# Second-order perturbation theory made rigorous with dressed annihilators: 4 electrons in 4 orbitals of ortho-benzyne with its C5–H9 bond stretched to 1.20 Å

ortho-benzyne (C₆H₄, SMILES C1=CC#CC=C1, with its heavy atoms numbered from the left), with its C5–H9 bond stretched from 1.08 to 1.20 Å. Bond lengths in Å: C4–C5 1.36; C5–C6 1.41; C1–C6 1.39. We keep 4 electrons in 4 localized RHF/6-31G orbitals, and freeze the other 36. Filled in the mean field: 1 = σ(C5–H9), 2 = π(C1–C6–C5). Empty: 3 = π*(C4–C5–C6), 4 = σ*(C5–H9).

H = Σ h_pq E_pq + ½ Σ (pq|rs) (E_pq E_rs − δ_qr E_ps), where E_pq = a†_p↑ a_q↑ + a†_p↓ a_q↓. It is defined by these rounded integrals, in millihartree, with h_pq = h_qp and (pq|rs) = (qp|rs) = (rs|pq). Any others are zero.
h11 = −1858, h22 = −1343, h33 = −1102, h44 = −1100, h14 = −115, h23 = 104
(11|11) = 653, (11|22) = 278, (11|33) = 382, (11|44) = 621, (22|22) = 390, (22|33) = 347, (22|44) = 276, (33|33) = 431, (33|44) = 380, (44|44) = 637
(12|12) = 8, (13|13) = 26, (14|14) = 162, (23|23) = 70, (24|24) = 5, (34|34) = 19
(11|14) = 13, (11|23) = −77, (22|14) = 54, (22|23) = 36, (33|14) = 94, (33|23) = −37, (44|14) = −6, (44|23) = −76
(12|13) = −14, (12|24) = 6, (12|34) = −11, (13|24) = −10, (13|34) = 20, (14|23) = −28, (24|34) = −10

Proved bounds are rounded outwards, and the gaps between them come from the printed numbers. Means, estimates and other approximate numbers below are rounded one at a time, so a list of them can miss its exact total in the last digit, and one that shows as zero may just be small.

The aim is to bound the lowest energy E of 4 electrons from below. The plan, which follows Hastings, is to square operators that annihilate the ground state to first order in the repulsion. Write E12 for E_pq with p = 1 and q = 2, n1 = E11, T12 = E12 + E21, a1 = a_1↑ and |A|² = A†A.

## Normal order about the mean field

The mean-field determinant Φ = |2200⟩ has the energy −4263, which is worked out below. Let i and j run over its filled orbitals and a and b over its empty ones, and count holes and excited electrons by x1 = 2 − n1, x2 = 2 − n2, x3 = n3 and x4 = n4. Then
H = −4263 + F + V + V† + W,
where V = ½ Σ (ia|jb) E_ai E_bj excites two electrons:
V = 13 E31² − 10 E31E42 + 81 E41² − 28 E41E32 + 35 E32² + 2.5 E42²
W is the rest of the repulsion, written with operators X_pq (p ≤ q) that give zero on Φ: the de-excitations E_ia, the T_ij and T_ab, and δn_p, which is n_p less its value in Φ. It is Σ (pq|rs) X_pq† X_rs, with a factor ½ on each term in which neither X is a de-excitation. That leaves a one-electron operator F. It is the Fock operator, measured from Φ,
657 x1 + 405 x2 + 260 x3 + 527 x4
less the self-repulsion that W gives to a single hole or excited electron, which is ½ Σ_k (ik|kj) or ½ Σ_c (ac|cb), summed over the orbitals on its own side:
F = 326.5 x1 + 206 x2 + 35 x3 + 199 x4

## A trial state

H is small enough to diagonalize numerically, so we use the ground state and its energy to choose a short trial state, allowing up to seven configurations and 26 determinants in all. For an upper bound, mix these configurations, where |2200⟩ means a†_1↑ a†_1↓ a†_2↑ a†_2↓ acting on the vacuum, and so on:
φ1 = |2200⟩
φ2 = |0202⟩
φ3 = |2020⟩
φ4 = |↑↑↓↓⟩ − 2|↑↓↑↓⟩ + |↑↓↓↑⟩ + |↓↑↑↓⟩ − 2|↓↑↓↑⟩ + |↓↓↑↑⟩
φ5 = |0220⟩
The determinant |2200⟩ has the energy −2·1858 − 2·1343 + 653 + 390 + 4·278 − 2·8 = −4263. By the Slater–Condon rules, the lower triangle of ⟨φi|H + 4263|φj⟩ is
φ1: 0
φ2: 162, 1498
φ3: 70, 0, 903
φ4: −168, −102, −102, 14910
φ5: 26, 19, 8, 66, 1442
Take ψ = 100 φ1 − 11 φ2 − 7 φ3 + φ4 − 2 φ5. Then ⟨ψ|H + 4263|ψ⟩ = −247749 and ⟨ψ|ψ⟩ = 10186, so E ≤ −4263 − 247749/10186 ≤ −4287.3.

For comparison, second-order perturbation theory lowers the energy by Σ (ia|jb)(2 (ia|jb) − (ib|ja))/(ε_a + ε_b − ε_i − ε_j). With the diagonal of the Fock matrix as ε, and one term for each set of orbitals, that is 676/1834 + 2416/1849 + 26244/2368 + 4900/1330 + 25/1864 ≈ 16.5. It is an estimate, and not a bound in either direction.

## Dropping the rest of the repulsion

W gives zero on Φ, so dropping it costs nothing at first order. But it has to be nonnegative, and the factor ½, or the rounding of the integrals, can spoil that. Here |E13|² has the coefficient 26, T34² has 9.5 and each of their cross terms 20, whose square is more than the product. Add a little of some |X|², and pay for that out of F, using |E_ia|² ≤ x_i + x_a, δn_p² ≤ 2 x_p, and T_pq² ≤ 2 x_p + 2 x_q for two filled or two empty orbitals. Where W has some to spare, it can give to F instead, because an integer q has q² ≥ ±q. We tune these amounts numerically for the best bound, together with the weights of the squares in the next section.

Since the δn add up to zero, δn4 can be eliminated, and an exact Cholesky factorization of the coefficients then shows that
W + 7 δn2² + 5 T12² + 12|E13|² + 13|E23|² + 8|E24|² + 7 T34² − 14 δn1² − 5 δn4² ≥ 0.
The terms after W are at most 8 x1 + 45 x2 + 39 x3 + 17 x4, which comes out of F.

## Dressing the annihilators

To first order the ground state is (1 − ½ Σ t_iajb E_ai E_bj) Φ, for some amplitudes t. To that order it is annihilated by a_a + θ_a and by a_i† + θ_i, where
θ_a = Σ t_iajb a_i E_bj (summed over i, j, b) and θ_i = −Σ t_iajb a_a† E_bj (summed over a, j, b).
Square each of these with a weight w_p, and add its partner w_p |θ_p†|², and the same for spin down. The squares contain w_p x_p, which comes out of F. Their cross terms add up to exactly V + V† if
t_iajb = (ia|jb)/(w_i + w_a + w_j + w_b).
What remains is the anticommutator w_p (θ†θ + θθ†), in which the partner has cancelled the terms with six fermion operators. To bound it, expand θ = Σ c_m m, where each m is a different product of three operators that create holes or excited electrons. Each m†m + mm† is at most 1. If m and m′ have no factor in common, m† anticommutes with m′. If they share one or two factors, their cross terms are at most ½ |c c′| or |c c′| times the number of holes and excited electrons in the spin orbitals that they don't share.

The constants add up to the second-order formula with w_a in place of ε_a and −w_i in place of ε_i, so the weights should be as large as F allows. Its coefficients of x, after paying for W, are (318.5, 161, −4, 182). There are as many holes as excited electrons, so a chemical potential can move any amount from one side to the other. Only the sums w_i + w_a matter, and the tightest limit is about w2 + w3 ≤ 157. It can be worth exceeding a limit, but then the leftover one-electron operator goes negative, and that is paid for below. To avoid that, some must also be kept back for the cross terms, and a term b T_pq between two filled or two empty orbitals needs the amounts kept back from them to have a product of about b² or more. We alternate between tuning and adjusting what is kept back for the cross terms, and stop after three adjustments. Tuning the weights numerically, together with the changes to W, gives
w1 = 227, w2 = 69, w3 = 69, w4 = 256
The second-order formula then gives 676/592 + 2416/621 + 26244/966 + 4900/276 + 25/650 ≈ 50.0.
With Σ for the sum over the two spins, and rounding up,
θ1 = −(26/592) a3†E31 + (10/621) a3†E42 − (162/966) a4†E41 + (28/621) a4†E32
227 Σ (θ1†θ1 + θ1θ1†) ≤ 15.1 + 2.2 x1 + 2.6 x2 + 4.3 x3 + 4.2 x4
θ2 = (28/621) a3†E41 − (70/276) a3†E32 + (10/621) a4†E31 − (5/650) a4†E42
69 Σ (θ2†θ2 + θ2θ2†) ≤ 9.4 + x1 + 0.9 x2 + 1.1 x3 + 1.1 x4
θ3 = (26/592) a1E31 − (10/621) a1E42 − (28/621) a2E41 + (70/276) a2E32
69 Σ (θ3†θ3 + θ3θ3†) ≤ 9.6 + 1.9 x1 + 1.8 x2 + x3 + 1.1 x4
θ4 = (162/966) a1E41 − (28/621) a1E32 − (10/621) a2E31 + (5/650) a2E42
256 Σ (θ4†θ4 + θ4θ4†) ≤ 16.1 + 2.7 x1 + 2.9 x2 + 2.5 x3 + 2.1 x4

Subtracting all this leaves the one-electron operator
83.7 x1 + 83.8 x2 − 81.9 x3 − 82.5 x4
It is zero in Φ. Filling the lowest eigenvectors of its matrix, with their eigenvalues bounded in exact arithmetic, shows that it is never below 0. Hence
E ≥ −4263 − 15.1 − 9.4 − 9.6 − 16.1 = −4313.2

The lower bound is at most 25.9 below the upper bound. Evaluating each nonnegative part in ψ shows where that slack lies.

| part | slack |
| --- | --- |
| the squares of the dressed operators | 14.3 |
| their partners | 0.5 |
| the bounds on the anticommutators | 0.8 |
| the dropped W, and the bounds on the terms added to it | 10.2 |
| the leftover one-electron operator | 0.1 |

We also tried keeping parts of |E14|² and |E23|² back from W and dressing them too, but that raised the bound by only about 2.5, so we stay with the simpler proof. For such a try we roughly estimate each de-excitation's gain, and take up to four, in the order of their orbitals, from those whose estimates are over 8% of the largest.

## Result

So −4313.2 ≤ E ≤ −4287.3 is proved for this Hamiltonian. The window is 25.9 millihartree wide, against the 24.3 by which the upper bound lies below the mean-field determinant. Diagonalizing in floating point gives E ≈ −4287.8, which isn't part of the proof.

# The same method for 4 electrons in 4 orbitals of ortho-benzyne with its C5–H9 bond stretched to 1.85 Å

ortho-benzyne (C₆H₄, SMILES C1=CC#CC=C1, with its heavy atoms numbered from the left), with its C5–H9 bond stretched from 1.08 to 1.85 Å. Bond lengths in Å: C4–C5 1.36; C5–C6 1.41; C1–C6 1.39. We keep 4 electrons in 4 localized RHF/6-31G orbitals, and freeze the other 36. Filled in the mean field: 1 = σ(C5–H9), 2 = π(C1–C6–C5). Empty: 3 = π*(C4–C5–C6), 4 = σ*(C5–H9).

H = Σ h_pq E_pq + ½ Σ (pq|rs) (E_pq E_rs − δ_qr E_ps), where E_pq = a†_p↑ a_q↑ + a†_p↓ a_q↓. It is defined by these rounded integrals, in millihartree, with h_pq = h_qp and (pq|rs) = (qp|rs) = (rs|pq). Any others are zero.
h11 = −1456, h22 = −1293, h33 = −1011, h44 = −1164, h14 = −139, h23 = 73
(11|11) = 500, (11|22) = 247, (11|33) = 327, (11|44) = 500, (22|22) = 392, (22|33) = 348, (22|44) = 254, (33|33) = 432, (33|44) = 344, (44|44) = 533
(12|12) = 6, (13|13) = 18, (14|14) = 166, (23|23) = 70, (24|24) = 5, (34|34) = 17
(11|14) = 13, (11|23) = −59, (22|14) = 66, (22|23) = 36, (33|14) = 109, (33|23) = −38, (44|14) = 5, (44|23) = −64
(12|13) = −10, (12|24) = 5, (12|34) = −9, (13|24) = −8, (13|34) = 17, (14|23) = −31, (24|34) = −9

The aim is to bound the lowest energy E of 4 electrons from below.

## Normal order about the mean field

The mean-field determinant Φ = |2200⟩ has the energy −3630, which is worked out below. Let i and j run over its filled orbitals and a and b over its empty ones, and count holes and excited electrons by x1 = 2 − n1, x2 = 2 − n2, x3 = n3 and x4 = n4. Then
H = −3630 + F + V + V† + W,
where V = ½ Σ (ia|jb) E_ai E_bj excites two electrons:
V = 9 E31² − 8 E31E42 + 83 E41² − 31 E41E32 + 35 E32² + 2.5 E42²
W is the rest of the repulsion, written with operators X_pq (p ≤ q) that give zero on Φ: the de-excitations E_ia, the T_ij and T_ab, and δn_p, which is n_p less its value in Φ. That leaves a one-electron operator F. It is the Fock operator, measured from Φ,
468 x1 + 413 x2 + 251 x3 + 173 x4 + T14 + T23
less the self-repulsion that W gives to a single hole or excited electron, which is ½ Σ_k (ik|kj) or ½ Σ_c (ac|cb), summed over the orbitals on its own side:
F = 215 x1 + 214 x2 + 26.5 x3 − 102 x4 + T14 + T23

## A trial state

H is small enough to diagonalize numerically, so we use the ground state and its energy to choose a short trial state, allowing up to seven configurations and 26 determinants in all. For an upper bound, mix these configurations, where |2↑↓0⟩ means a†_1↑ a†_1↓ a†_2↑ a†_3↓ acting on the vacuum, and so on:
φ1 = |2200⟩
φ2 = |0202⟩
φ3 = |2020⟩
φ4 = |↑↑↓↓⟩ − 2|↑↓↑↓⟩ + |↑↓↓↑⟩ + |↓↑↑↓⟩ − 2|↓↑↓↑⟩ + |↓↓↑↑⟩
φ5 = |0022⟩
φ6 = |2↑↓0⟩ − |2↓↑0⟩
The determinant |2200⟩ has the energy −2·1456 − 2·1293 + 500 + 392 + 4·247 − 2·6 = −3630. By the Slater–Condon rules, the lower triangle of ⟨φi|H + 3630|φj⟩ is
φ1: 0
φ2: 166, 647
φ3: 70, 0, 900
φ4: −186, −132, −132, 9990
φ5: 0, 70, 166, −186, 1587
φ6: 2, 0, −146, 264, 0, 912
Take ψ = 200 φ1 − 48 φ2 − 16 φ3 + 3 φ4 + 4 φ5 − 3 φ6. Then ⟨ψ|H + 3630|ψ⟩ = −2036874 and ⟨ψ|ψ⟩ = 42702, so E ≤ −3630 − 2036874/42702 ≤ −3677.6.

For comparison, second-order perturbation theory lowers the energy by Σ (ia|jb)(2 (ia|jb) − (ib|ja))/(ε_a + ε_b − ε_i − ε_j). With the diagonal of the Fock matrix as ε, and one term for each set of orbitals, that is 324/1438 + 3108/1305 + 27556/1282 + 4900/1328 + 25/1172 ≈ 27.8.

## Dropping the rest of the repulsion

W gives zero on Φ, so dropping it costs nothing at first order. But it has to be nonnegative, and the factor ½, or the rounding of the integrals, can spoil that. Here |E13|² has the coefficient 18, T34² has 8.5 and each of their cross terms 17, whose square is more than the product. Add a little of some |X|², and pay for that out of F, using |E_ia|² ≤ x_i + x_a, δn_p² ≤ 2 x_p, and T_pq² ≤ 2 x_p + 2 x_q for two filled or two empty orbitals. Where W has some to spare, it can give to F instead, because an integer q has q² ≥ ±q.

Since the δn add up to zero, δn4 can be eliminated, and an exact Cholesky factorization of the coefficients then shows that
W + 13 δn2² + 4 T12² + 13|E13|² + 7|E23|² + 7|E24|² + 6 T34² − 12 δn1² − 2 δn4² ≥ 0.
The terms after W are at most 9 x1 + 48 x2 + 32 x3 + 17 x4, which comes out of F.

## Dressing the annihilators

The constants add up to the second-order formula with w_a in place of ε_a and −w_i in place of ε_i, so the weights should be as large as F allows. Its coefficients of x, after paying for W, are (206, 166, −5.5, −119). Only the sums w_i + w_a matter, and the tightest limit is about w2 + w4 ≤ 47. It can be worth exceeding a limit, but then the leftover one-electron operator goes negative, and that is paid for below. Tuning the weights numerically, together with the changes to W, gives
w1 = 64, w2 = 21, w3 = 82, w4 = 21
The second-order formula then gives 324/292 + 3108/188 + 27556/170 + 4900/206 + 25/84 ≈ 203.8.
That is about 4.3 times what the trial state gains, and the largest amplitude is about 0.98. These weights are too small for this construction to do well alone.

## Dressing the de-excitations too

The squares would vanish on the ground state, to first order, if their amplitudes were right. But moving the pair from 1 to 4 has t ≈ 0.98, against 0.24 in ψ, because its denominator is too small. The dropped W contains (ia|ia) |E_ia|², which repels the state in which both electrons have moved from i to a. So keep a part k |E_ia|² back from W, and dress it as well. Between the occupations (2, 0) and (0, 2) of i and a, |E_ia|² + t (E_ai² + E_ia²) + 2t² is at least the square 2 (t, 1)ᵀ(t, 1), and elsewhere it is nonnegative. That adds 2k to the denominator D = 2 w_i + 2 w_a of this one amplitude. If all of K = (ia|ia) could be kept, the gain would be K²/D − K²/(D + 2K).

| i → a | K | D | estimated gain |
| --- | --- | --- | --- |
| 1 → 3 | 18 | 292 | 0.1 |
| 1 → 4 | 166 | 170 | 107.2 |
| 2 → 3 | 70 | 206 | 9.6 |
| 2 → 4 | 5 | 84 | 0.0 |

But the more is kept, the more it costs to keep the rest of W nonnegative. In this step we consider only the de-excitations whose estimated gains are over 8% of the largest, and at most the first four of those. Try it for 1 → 4 and 2 → 3. Tuning everything again keeps little or nothing for 2 → 3, so leave that one out and tune once more. That gives k = 64 for 1 → 4.

Since the δn add up to zero, δn4 can be eliminated, and an exact Cholesky factorization of the coefficients then shows that
W − 64|E14|² + 8 δn3² + 3 δn4² + 3 T12² + 14|E13|² + 22|E23|² + 7|E24|² + 6 T34² − 16 δn1² − 4 δn2² ≥ 0.
Apart from those kept back, the terms after W are at most 4 x1 + 31 x2 + 64 x3 + 25 x4, which comes out of F.

The weights from the same tuning are
w1 = 29, w2 = 3, w3 = 90, w4 = 3
for which the second-order formula gives 324/238 + 3108/125 + 27556/192 + 4900/186 + 25/12 ≈ 198.2.
With Σ for the sum over the two spins, and rounding up,
θ1 = −(18/238) a3†E31 + (8/125) a3†E42 − (166/192) a4†E41 + (31/125) a4†E32
29 Σ (θ1†θ1 + θ1θ1†) ≤ 49.5 + 6.8 x1 + 8.5 x2 + 10.5 x3 + 9.5 x4
θ2 = (31/125) a3†E41 − (70/186) a3†E32 + (8/125) a4†E31 − (5/12) a4†E42
3 Σ (θ2†θ2 + θ2θ2†) ≤ 2.5 + 0.8 x1 + 0.6 x2 + 1.2 x3 + 1.3 x4
θ3 = (18/238) a1E31 − (8/125) a1E42 − (31/125) a2E41 + (70/186) a2E32
90 Σ (θ3†θ3 + θ3θ3†) ≤ 44.5 + 18.2 x1 + 15.2 x2 + 10.1 x3 + 15.3 x4
θ4 = (166/192) a1E41 − (31/125) a1E32 − (8/125) a2E31 + (5/12) a2E42
3 Σ (θ4†θ4 + θ4θ4†) ≤ 6.2 + 2.2 x1 + 2.3 x2 + 1.2 x3 + x4
64 (|E14|² + (166/192)(E41² + E14²)) ≥ −95.7

Subtracting all this leaves the one-electron operator
154 x1 + 153.4 x2 − 150.5 x3 − 157.1 x4 + T14 + T23
It is zero in Φ. Filling the lowest eigenvectors of its matrix, with their eigenvalues bounded in exact arithmetic, shows that it is never below −7.5. Hence
E ≥ −3630 − 49.5 − 2.5 − 44.5 − 6.2 − 95.7 − 7.5 = −3835.9

The lower bound is at most 158.3 below the upper bound.

| part | slack |
| --- | --- |
| the squares of the dressed operators | 61.7 |
| their partners | 3.2 |
| the bounds on the anticommutators | 8.2 |
| the dressed E14 | 52.8 |
| the dropped W, and the bounds on the terms added to it | 25.1 |
| the leftover one-electron operator | 7.1 |
| rounding of the total and of the rows above | 0.2 |

## Result

So −3835.9 ≤ E ≤ −3677.6 is proved for this Hamiltonian. The window is 158.3 millihartree wide, against the 47.6 by which the upper bound lies below the mean-field determinant. Diagonalizing in floating point gives E ≈ −3678.1, which isn't part of the proof.

# The same method for one C–C π bond and one C–C σ bond of the molecule C=C(Cl)C=CC with its C2–C4 bond stretched to 1.70 Å

The molecule C₅H₇Cl (SMILES C=C(Cl)C=CC, with its heavy atoms numbered from the left), with its C2–C4 bond stretched from 1.45 to 1.70 Å. Bond lengths in Å: C1–C2 1.33. We keep 4 electrons in 4 localized RHF/6-31G orbitals, and freeze the other 50. Filled in the mean field: 1 = σ(C2–C4), 2 = π(C1–C2). Empty: 3 = π*(C1–C2), 4 = σ*(C2–C4).

H = Σ h_pq E_pq + ½ Σ (pq|rs) (E_pq E_rs − δ_qr E_ps), where E_pq = a†_p↑ a_q↑ + a†_p↓ a_q↓. It is defined by these rounded integrals, in millihartree, with h_pq = h_qp and (pq|rs) = (qp|rs) = (rs|pq). Any others are zero.
h11 = −2011, h22 = −1559, h33 = −1286, h44 = −1270, h14 = −165, h23 = 204
(11|11) = 635, (11|22) = 358, (11|33) = 380, (11|44) = 601, (22|22) = 454, (22|33) = 462, (22|44) = 352, (33|33) = 492, (33|44) = 376, (44|44) = 616
(12|12) = 19, (13|13) = 24, (14|14) = 158, (23|23) = 140, (24|24) = 13, (34|34) = 20
(11|14) = 18, (11|23) = −109, (22|14) = 81, (22|23) = −6, (33|14) = 93, (33|23) = −10, (44|14) = −7, (44|23) = −105
(12|13) = −20, (12|24) = 14, (12|34) = −18, (13|24) = −16, (13|34) = 20, (14|23) = −43, (24|34) = −15

The aim is to bound the lowest energy E of 4 electrons from below.

## Normal order about the mean field

The mean-field determinant Φ = |2200⟩ has the energy −4657, which is worked out below. Let i and j run over its filled orbitals and a and b over its empty ones, and count holes and excited electrons by x1 = 2 − n1, x2 = 2 − n2, x3 = n3 and x4 = n4. Then
H = −4657 + F + V + V† + W,
where V = ½ Σ (ia|jb) E_ai E_bj excites two electrons:
V = 12 E31² − 16 E31E42 + 79 E41² − 43 E41E32 + 70 E32² + 6.5 E42²
W is the rest of the repulsion, written with operators X_pq (p ≤ q) that give zero on Φ: the de-excitations E_ia, the T_ij and T_ab, and δn_p, which is n_p less its value in Φ. That leaves a one-electron operator F. It is the Fock operator, measured from Φ,
679 x1 + 408 x2 + 234 x3 + 465 x4 + T14
less the self-repulsion that W gives to a single hole or excited electron, which is ½ Σ_k (ik|kj) or ½ Σ_c (ac|cb), summed over the orbitals on its own side:
F = 352 x1 + 171.5 x2 − 22 x3 + 147 x4 + T14

## A trial state

H is small enough to diagonalize numerically, so we use the ground state and its energy to choose a short trial state, allowing up to seven configurations and 26 determinants in all. For an upper bound, mix these configurations, where |2200⟩ means a†_1↑ a†_1↓ a†_2↑ a†_2↓ acting on the vacuum, and so on:
φ1 = |2200⟩
φ2 = |2020⟩
φ3 = |0202⟩
φ4 = |↑↓↑↓⟩ − |↑↓↓↑⟩ − |↓↑↑↓⟩ + |↓↑↓↑⟩
φ5 = |0022⟩
The determinant |2200⟩ has the energy −2·2011 − 2·1559 + 635 + 454 + 4·358 − 2·19 = −4657. By the Slater–Condon rules, the lower triangle of ⟨φi|H + 4657|φj⟩ is
φ1: 0
φ2: 140, 662
φ3: 158, 0, 1451
φ4: 118, 14, 14, 3726
φ5: 0, 158, 140, 118, 2117
Take ψ = 100 φ1 − 20 φ2 − 11 φ3 − 3 φ4 + 2 φ5. Then ⟨ψ|H + 4657|ψ⟩ = −513639 and ⟨ψ|ψ⟩ = 10561, so E ≤ −4657 − 513639/10561 ≤ −4705.6.

For comparison, second-order perturbation theory lowers the energy by Σ (ia|jb)(2 (ia|jb) − (ib|ja))/(ε_a + ε_b − ε_i − ε_j). With the diagonal of the Fock matrix as ε, and one term for each set of orbitals, that is 576/1826 + 5668/1786 + 24964/2288 + 19600/1284 + 169/1746 ≈ 29.8.

## Dropping the rest of the repulsion

W gives zero on Φ, so dropping it costs nothing at first order. But it has to be nonnegative, and the factor ½, or the rounding of the integrals, can spoil that. Here T12² has the coefficient 9.5, |E13|² has 24 and each of their cross terms −20, whose square is more than the product. Add a little of some |X|², and pay for that out of F, using |E_ia|² ≤ x_i + x_a, δn_p² ≤ 2 x_p, and T_pq² ≤ 2 x_p + 2 x_q for two filled or two empty orbitals. Where W has some to spare, it can give to F instead, because an integer q has q² ≥ ±q.

Since the δn add up to zero, δn4 can be eliminated, and an exact Cholesky factorization of the coefficients then shows that
W + 19 δn4² + 6 T12² + 17|E13|² + 13|E24|² + 6 T34² − 30 δn1² − 9 δn2² ≥ 0.
The terms after W are at most −x1 + 16 x2 + 29 x3 + 63 x4, which comes out of F.

## Dressing the annihilators

The constants add up to the second-order formula with w_a in place of ε_a and −w_i in place of ε_i, so the weights should be as large as F allows. Its coefficients of x, after paying for W, are (353, 155.5, −51, 84). Only the sums w_i + w_a matter, and the tightest limit is about w2 + w3 ≤ 104.5. It can be worth exceeding a limit, but then the leftover one-electron operator goes negative, and that is paid for below. Tuning the weights numerically, together with the changes to W, gives
w1 = 235, w2 = 35, w3 = 35, w4 = 157
The second-order formula then gives 576/540 + 5668/462 + 24964/784 + 19600/140 + 169/384 ≈ 185.6.
With Σ for the sum over the two spins, and rounding up,
θ1 = −(24/540) a3†E31 + (16/462) a3†E42 − (158/784) a4†E41 + (43/462) a4†E32
235 Σ (θ1†θ1 + θ1θ1†) ≤ 26.3 + 5.4 x1 + 7.2 x2 + 9.6 x3 + 8.8 x4
θ2 = (43/462) a3†E41 − (140/140) a3†E32 + (16/462) a4†E31 − (13/384) a4†E42
35 Σ (θ2†θ2 + θ2θ2†) ≤ 71.1 + 3.7 x1 + 3.4 x2 + 4.8 x3 + 4.9 x4
θ3 = (24/540) a1E31 − (16/462) a1E42 − (43/462) a2E41 + (140/140) a2E32
35 Σ (θ3†θ3 + θ3θ3†) ≤ 71.1 + 5.3 x1 + 5.2 x2 + 3.5 x3 + 3.7 x4
θ4 = (158/784) a1E41 − (43/462) a1E32 − (16/462) a2E31 + (13/384) a2E42
157 Σ (θ4†θ4 + θ4θ4†) ≤ 17.3 + 5.4 x1 + 5.9 x2 + 4.7 x3 + 3.5 x4

Subtracting all this leaves the one-electron operator
98.2 x1 + 98.8 x2 − 108.6 x3 − 93.9 x4 + T14
It is zero in Φ. Filling the lowest eigenvectors of its matrix, with their eigenvalues bounded in exact arithmetic, shows that it is never below −20.8. Hence
E ≥ −4657 − 26.3 − 71.1 − 71.1 − 17.3 − 20.8 = −4863.6

The lower bound is at most 158.0 below the upper bound.

| part | slack |
| --- | --- |
| the squares of the dressed operators | 100.6 |
| their partners | 6.1 |
| the bounds on the anticommutators | 5.4 |
| the dropped W, and the bounds on the terms added to it | 25.7 |
| the leftover one-electron operator | 20.1 |
| rounding of the total and of the rows above | 0.1 |

## Dressing the de-excitations too

The squares would vanish on the ground state, to first order, if their amplitudes were right. But moving the pair from 2 to 3 has t ≈ 1.0, against 0.20 in ψ, because its denominator is too small. So keep a part k |E_ia|² back from W, and dress it as well.

| i → a | K | D | estimated gain |
| --- | --- | --- | --- |
| 1 → 3 | 24 | 540 | 0.1 |
| 1 → 4 | 158 | 784 | 9.1 |
| 2 → 3 | 140 | 140 | 93.3 |
| 2 → 4 | 13 | 384 | 0.0 |

Try it for 1 → 4 and 2 → 3. Tuning everything again keeps little or nothing for 1 → 4, so leave that one out and tune once more. That gives k = 33 for 2 → 3.

Since the δn add up to zero, δn4 can be eliminated, and an exact Cholesky factorization of the coefficients then shows that
W − 33|E23|² + 8 δn4² + 6 T12² + 17|E13|² + 53|E14|² + 13|E24|² + 6 T34² − 18 δn1² − 9 δn2² ≥ 0.
Apart from those kept back, the terms after W are at most 64 x1 + 16 x2 + 29 x3 + 94 x4, which comes out of F.

The weights from the same tuning are
w1 = 160, w2 = 26, w3 = 26, w4 = 129
for which the second-order formula gives 576/372 + 5668/341 + 24964/578 + 19600/170 + 169/310 ≈ 177.2.
With the new denominators in the θ,
160 Σ (θ1†θ1 + θ1θ1†) ≤ 33.1 + 6.9 x1 + 9.1 x2 + 12.2 x3 + 11.2 x4
26 Σ (θ2†θ2 + θ2θ2†) ≤ 36.7 + 3.2 x1 + 2.9 x2 + 4 x3 + 4.2 x4
26 Σ (θ3†θ3 + θ3θ3†) ≤ 36.8 + 4.8 x1 + 4.6 x2 + 3 x3 + 3.3 x4
129 Σ (θ4†θ4 + θ4θ4†) ≤ 26.1 + 7.9 x1 + 8.7 x2 + 6.9 x3 + 5.2 x4
33 (|E23|² + (140/170)(E32² + E23²)) ≥ −44.8

Subtracting all this leaves the one-electron operator
105.2 x1 + 104.2 x2 − 103.1 x3 − 99.9 x4 + T14
It is zero in Φ. Filling the lowest eigenvectors of its matrix, with their eigenvalues bounded in exact arithmetic, shows that it is never below −0.4. Hence
E ≥ −4657 − 33.1 − 36.7 − 36.8 − 26.1 − 44.8 − 0.4 = −4834.9

The lower bound is at most 129.3 below the upper bound.

| part | slack |
| --- | --- |
| the squares of the dressed operators | 66.5 |
| their partners | 3.6 |
| the bounds on the anticommutators | 6.2 |
| the dressed E23 | 26.6 |
| the dropped W, and the bounds on the terms added to it | 25.8 |
| the leftover one-electron operator | 0.6 |

## Result

So −4834.9 ≤ E ≤ −4705.6 is proved for this Hamiltonian. The window is 129.3 millihartree wide, against the 48.6 by which the upper bound lies below the mean-field determinant. Diagonalizing in floating point gives E ≈ −4706.1, which isn't part of the proof.